Barta bounds for the 7iφ level of ClLi¹⁹⁺ at R = 3

An electron in ℝ³ has H = −½Δ − 17/r_A − 3/r_B in atomic units, with A and B fixed 3 apart. With ξ = (r_A+r_B)/3 and η = (r_B−r_A)/3, 7iφ is ρ³e^(3iφ)f(ξ)g(η), in cylindrical ρ and φ, where f has no node and g has 3 nodes. We enclose its energy E without any integral.

Bounds are rounded outwards (lower ones down, upper ones up). Gaps come from the printed bounds.

For E = −(2/9)p², 2r_Ar_B(H−E) acts on fg as the sum of
X = −(ξ²−1)∂² − 8ξ∂ + p²(ξ²−1) − 60ξ and Y = −(1−η²)∂² + 8η∂ + p²(1−η²) − 42η.
X's lowest eigenvalue α and Y's fourth β grow with p and cancel at 7iφ, so α + β ≥ 0 at some p proves E ≥ −(2/9)p². Barta's inequality, applied between the nodes, keeps them within the ranges of Xf/f and Yg/g for trial functions with the right numbers of nodes. These ratios have poles unless Xf and Yg vanish at the nodes.

From below, take p = 5, t = (ξ−1)/(ξ+1) in [0,1), and f = (ξ+1)^(2) e^(−5ξ). Then Xf/f has the term (10×6 − 60)ξ = 0, and the rest is −28 − 10t, which runs from −28.000 at t = 0 to −38.000 at 1. So α ≥ −38.00.
Put g = (η+0.04)(η−0.46)(η−0.78)exp(∫v dη) with v = ℓ + (η+0.04)(η−0.46)(η−0.78)(0.1), where ℓ ≈ 3.098 + 0.946η − 0.350η² has the least degree that makes Yg vanish at −0.04, 0.46 and 0.78. Then Yg/g = 25 − 42η − 25η² − (1−η²)(10.581 + 5.116η − 1.657η² − 0.298η³ + 0.416η⁴ − 0.094η⁵ + 0.01η⁶) + 8η(3.099 + 0.977η − 0.470η² + 0.1η³) − (−33.690 − 22.860η − 4.299η² + 2.578η³ − 0.6η⁴), the last bracket coming from differentiating the factor (η+0.04)(η−0.46)(η−0.78). That is
48.109 + 0.537η − 0.647η² − 0.922η³ − 0.673η⁴ − 0.204η⁵ + 0.406η⁶ − 0.094η⁷ + 0.01η⁸,
whose turning and end values are 47.888 at η = −1, 47.652 at −0.76, 48.185 at 0.25 and 46.521 at 1. So β ≥ 46.52, α + β ≥ 8.52, and E ≥ −(2/9)(5)² ≥ −5.56. Here and below, coefficients are shown rounded, but each step and value uses the exact ones.

From above, take p = 3.9, and f = (ξ+1)^(3.69) e^(−3.9ξ). Then Xf/f has the term (7.8×7.69 − 60)ξ ≤ −0.018, and the rest is −43.542 − 24.686t, which runs from −43.542 at t = 0 to −68.228 at 1. Adding the ξ term's −0.018, α ≤ −43.56.
Put g = (η+0.05)(η−0.44)(η−0.77)exp(∫v dη) with v ≈ 3.066 + 0.131η + 0.252η², which makes Yg vanish at −0.05, 0.44 and 0.77. Then Yg/g = 15.21 − 42η − 15.21η² − (1−η²)(9.529 + 1.305η + 1.565η² + 0.066η³ + 0.064η⁴) + 8η(3.066 + 0.131η + 0.252η²) − (−36.223 − 17.581η − 1.369η² − 1.515η³)
= 41.904 − 1.198η − 4.832η² + 4.773η³ + 1.501η⁴ + 0.066η⁵ + 0.064η⁶,
whose turning and end values are 34.996 at η = −1, 41.971 at −0.11, 40.671 at 0.63 and 42.277 at 1. So β ≤ 42.28, α + β ≤ −1.28, and E ≤ −(2/9)(3.9)² ≤ −3.38.

At p = 5, β's floor 46.52 becomes 41.58 with the node −0.04 at −0.09, 1.94 with the node −0.04 at 0.01, −59.20 with the node 0.46 at 0.41, 14.92 with the node 0.46 at 0.51, −20.43 with the node 0.78 at 0.73, −93.67 with the node 0.78 at 0.83 and 45.89 without the coefficient 0.1. Without (ξ+1)^(2), Xf/f would fall like −20ξ and give no bound.

Tuning p, the nodes and the polynomials in the two exponents, of the listed degrees in t and η, gives these bounds on E. It starts from a fit to the finite-difference results below. The slack is how far the floors lie under α and β at the true p.
degrees | lower | upper | gap/(−E) | slack under α, β | time
0, 3 | −4.86 | −3.58 | 32% | 13, 0.2 | 0.2 s
0, 4 | −4.85 | −3.59 | 31% | 13, 0.005 | 0.2 s
1, 5 | −4.04 | −3.91 | 3.2% | 0.08, 0.0007 | 0.2 s
1, 6 | −4.04 | −3.91 | 3.2% | 0.08, 0.0004 | 0.2 s
2, 7 | −4.0355 | −4.0326 | 0.072% | 0.02, 5×10⁻⁵ | 0.2 s
3, 9 | −4.03380 | −4.03343 | 0.0092% | 0.0004, 3×10⁻⁶ | 0.2 s
4, 11 | −4.033774 | −4.033754 | 0.00050% | 0.0001, <10⁻⁶ | 0.3 s

Finite differences, uncertified, give E ≈ −4.03376 and α = −β ≈ −43.03, with g vanishing at η ≈ −0.050, 0.446 and 0.773.